Moment hierarchy for the spin-1/2 Heisenberg model on the line graph of the prismatic pentagonal lattice, J = (0.5, 1, 1, 0.8, 0.6)

Spins 1/2 sit on the infinite line graph of the prismatic pentagonal lattice (a site on each of its bonds, with two sites joined if those bonds meet). Its 2D cell has five sites (A, B1, B2, C1, C2), and C1(−1,1) is C1 shifted by (−1,1) cells. Each cell's twelve bonds form five symmetry classes:
class 1, J₁ = 0.5: B1–C1(−1,1), B1–C2(0,1), B2–C1, B2–C2 (making chains)
class 2, J₂ = 1: C1–C2, C1–C2(1,0) (making chains)
class 3, J₃ = 1: A–B1, A–B1(−1,0), A–B2, A–B2(−1,0) (making one-dimensional strands)
class 4, J₄ = 0.8: B1–B2 (making dimers)
class 5, J₅ = 0.6: A–A(1,0) (making chains)
H = Σ J Sᵢ·Sⱼ counts each bond once, with ħ = 1. Bound the ground-state energy per site, e.

Bounds and proved ranges are rounded outwards (lower ends down, upper ends up), and a tiny safety margin can shift even round values. Gaps and percentages come from the printed numbers.

Let c₁, c₂, c₃, c₄, c₅ be the means of ⟨S·S⟩ over each class. Then e = 0.4 c₁ + 0.4 c₂ + 0.8 c₃ + 0.16 c₄ + 0.12 c₅. Adding angular momenta shows 2c₂ ≥ −1 on a two-arm star (C1, C2, C2(1,0)), 4c₃ ≥ −3/2 on a four-arm star (A, B1, B2, B1(−1,0), B2(−1,0)), 2c₁ + c₂ ≥ −3/4 on a triangle (B2, C1, C2), 2c₃ + c₅ ≥ −3/4 on a triangle (A, B2, A(1,0)) and 2c₃ + c₄ ≥ −3/4 on a triangle (A, B1, B2). Multiplying by 0.1, 0.06, 0.2, 0.12 and 0.16 and summing gives e ≥ −0.5500.

Any state bounds e from above. These repeat a unit along the given cell vectors, perhaps with commuting or disjoint gates on top, so that interval arithmetic can evaluate them on the infinite lattice.
optimized unit | repeated by | e ≤
five unentangled spins | (1,0) (0,1) | −0.2424
five spins with 12 commuting gates exp(−iθSᶻSᶻ), one a bond, in local axes | (1,0) (0,1) | −0.3848
one 15-site cluster | (3,0) (1,−1) | −0.3917
one 15-site cluster joined by three 4-site gates | (3,0) (1,−1) | −0.4120

The matrix ⟨P†Q⟩ over any list of operators is positive semidefinite in every state. A ground state averaged over symmetries keeps its energy, so entries can be equated under translations and 4 point operations, and many vanish or coincide by spin symmetries and time reversal. Optimizing over the remaining entries, or moments, is a semidefinite program, whose dual certificate is verified in interval arithmetic. Lists are centred on A, B1 and C1, with 1 included, and reach is the sum of an operator's sites' distances from the centre, in bonds. For example, with A, B1, A(1,0) as sites 0 to 2, the matrix's real part, summed over components, includes
P \ Q | S₀ | S₁ | S₂ | iS₀×S₁ | iS₀×S₂
S₀ | 3/4 | c₃ | c₅ | −c₃ | −c₅
S₁ | c₃ | 3/4 | c₃ | c₃ | 0
S₂ | c₅ | c₃ | 3/4 | 0 | c₅
iS₀×S₁ | −c₃ | c₃ | 0 | 3/8 − (1/2)c₃ | (1/2)c₃
iS₀×S₂ | −c₅ | 0 | c₅ | (1/2)c₃ | 3/8 − (1/2)c₅

rung | operators added (how many at each centre) | moments | e ≥ | relative gap to −0.4120 | uncertified c₁, c₂, c₃, c₄, c₅ | seconds
1 | Sᵢ to reach 1 (7+6+5) | 15 | −0.7276 | 77% | −0.19, −0.66, −0.75, 0.75, 0.75 | <0.1
2 | Sᵢ to reach 3 (41+37+31) | 118 | −0.7276 | 77% | −0.19, −0.66, −0.75, 0.75, 0.75 | <0.1
3 | Sᵢ·Sⱼ on bonds to reach 4 (38+32+26) | 292 | −0.5287 | 28% | −0.11, −0.53, −0.37, −0.01, 0.22 | 0.1
4 | Sᵢ×Sⱼ on bonds to reach 3 (26+21+16) | 495 | −0.4641 | 13% | −0.15, −0.41, −0.33, 0.04, 0.15 | 0.2
5 | rank-2 SᵢSⱼ on bonds to reach 3 (26+21+16) | 495 | −0.4641 | 13% | −0.15, −0.41, −0.33, 0.04, 0.15 | 0.2
6 | products of spins two steps apart to reach 2 (69+54+42) | 1044 | −0.4541 | 10% | −0.13, −0.41, −0.32, 0.05, 0.12 | 0.7
7 | three-spin products to reach 2 (60+40+24) | 1360 | −0.4436 | 7.7% | −0.12, −0.41, −0.33, 0.10, 0.12 | 1
8 | Sᵢ·Sⱼ on bonds to reach 7 (118+110+92); products of spins two steps apart to reach 3 (165+126+84); three-spin products to reach 3 (124+92+64) | 4306 | −0.4351 | 5.6% | −0.10, −0.41, −0.34, 0.14, 0.14 | 32
Rank 2 is the symmetric traceless part of the tensor product, and pairs two steps apart get all three products. Three-spin products live on connected triples, as Sᵢ(Sⱼ·Sₖ) and Sᵢ·(Sⱼ×Sₖ). The levels of a two-arm star require 2c₂ ≥ −1, but rungs 1, 2 and 3 have −1.32, −1.32 and −1.06. Rung 4 has −0.82.

Starting from rung 7's −0.4436, each group of operators is either dropped or extended by one shell, and the extensions' gains were used to choose rung 8:
operators | e ≥ if dropped | next reach (how many) | moments | e ≥ if extended
Sᵢ | −0.4485 | 4 (73+68+57) | 2258 | −0.4429
Sᵢ·Sⱼ on bonds | −0.4443 | 5 (64+56+48) | 1748 | −0.4411
Sᵢ×Sⱼ on bonds | −0.4481 | 4 (38+32+26) | 1726 | −0.4433
rank-2 SᵢSⱼ on bonds | −0.4436 | 4 (38+32+26) | 1726 | −0.4436
products of spins two steps apart | −0.4461 | 3 (165+126+84) | 2485 | −0.4420
three-spin products | −0.4541 | 3 (124+92+64) | 1800 | −0.4377
Dropping three-spin products costs most, 0.0105 or 33% of that rung's gap. Of the extensions that were run, that of three-spin products gains most, 0.0059 or 19% of that rung's gap. Adding Sᵢ·Sⱼ on bonds gained 0.1989 at first, but only 0.0007 of that is lost by dropping them now.

Rung 8 raises the −0.5500 worked out above to −0.4351, with a separate certificate that isn't printed. So −0.4351 ≤ e ≤ −0.4120, which is 0.1696 to 0.1927 below the unentangled state's −0.2424. Diagonalizing 20 sites with periods (3,−1) (1,1) gives an uncertified −0.4220. Minimizing and maximizing a mean under rung 7 and e ≤ −0.4120 bounds it too.
symmetry-averaged mean | rung 8, uncertified | best trial state | proved range
c₁ | −0.104 | −0.051 | −0.239 to 0.017
c₂ | −0.407 | −0.409 | −0.468 to −0.225
c₃ | −0.338 | −0.357 | not run
c₄ | 0.144 | 0.240 | not run
c₅ | 0.137 | 0.158 | −0.273 to 0.244
S·S on A–C2 (2 steps) | 0.031 | not run | −0.120 to 0.127
S·S on A–C1 (2 steps) | 0.045 | not run | −0.150 to 0.194
S·S on A–B1(0,−1) (3 steps) | −0.096 | not run | ≥ −0.451
S·S on A–C1(0,1) (3 steps) | 0.012 | not run | not run
S·S on A–A(0,1) (4 steps) | 0.059 | not run | not run

At other values of J₄, rung 7 and a state with commuting gates, its repeating unit and angles chosen afresh for each row, give these bounds, beside some of the rung's uncertified means:
J₄ | e ≥ | e ≤ | relative gap | c₄ | S·S on A–C2
0.2 | −0.4706 | −0.4143 | 14% | 0.24 | 0.04
0.4 | −0.4610 | −0.4044 | 14% | 0.24 | 0.04
0.6 | −0.4516 | −0.3946 | 14% | 0.23 | 0.04
1 | −0.4481 | −0.3751 | 19% | −0.18 | 0.02
1.2 | −0.4565 | −0.4030 | 13% | −0.24 | 0.01
1.6 | −0.4950 | −0.3776 | 31% | −0.67 | 0.002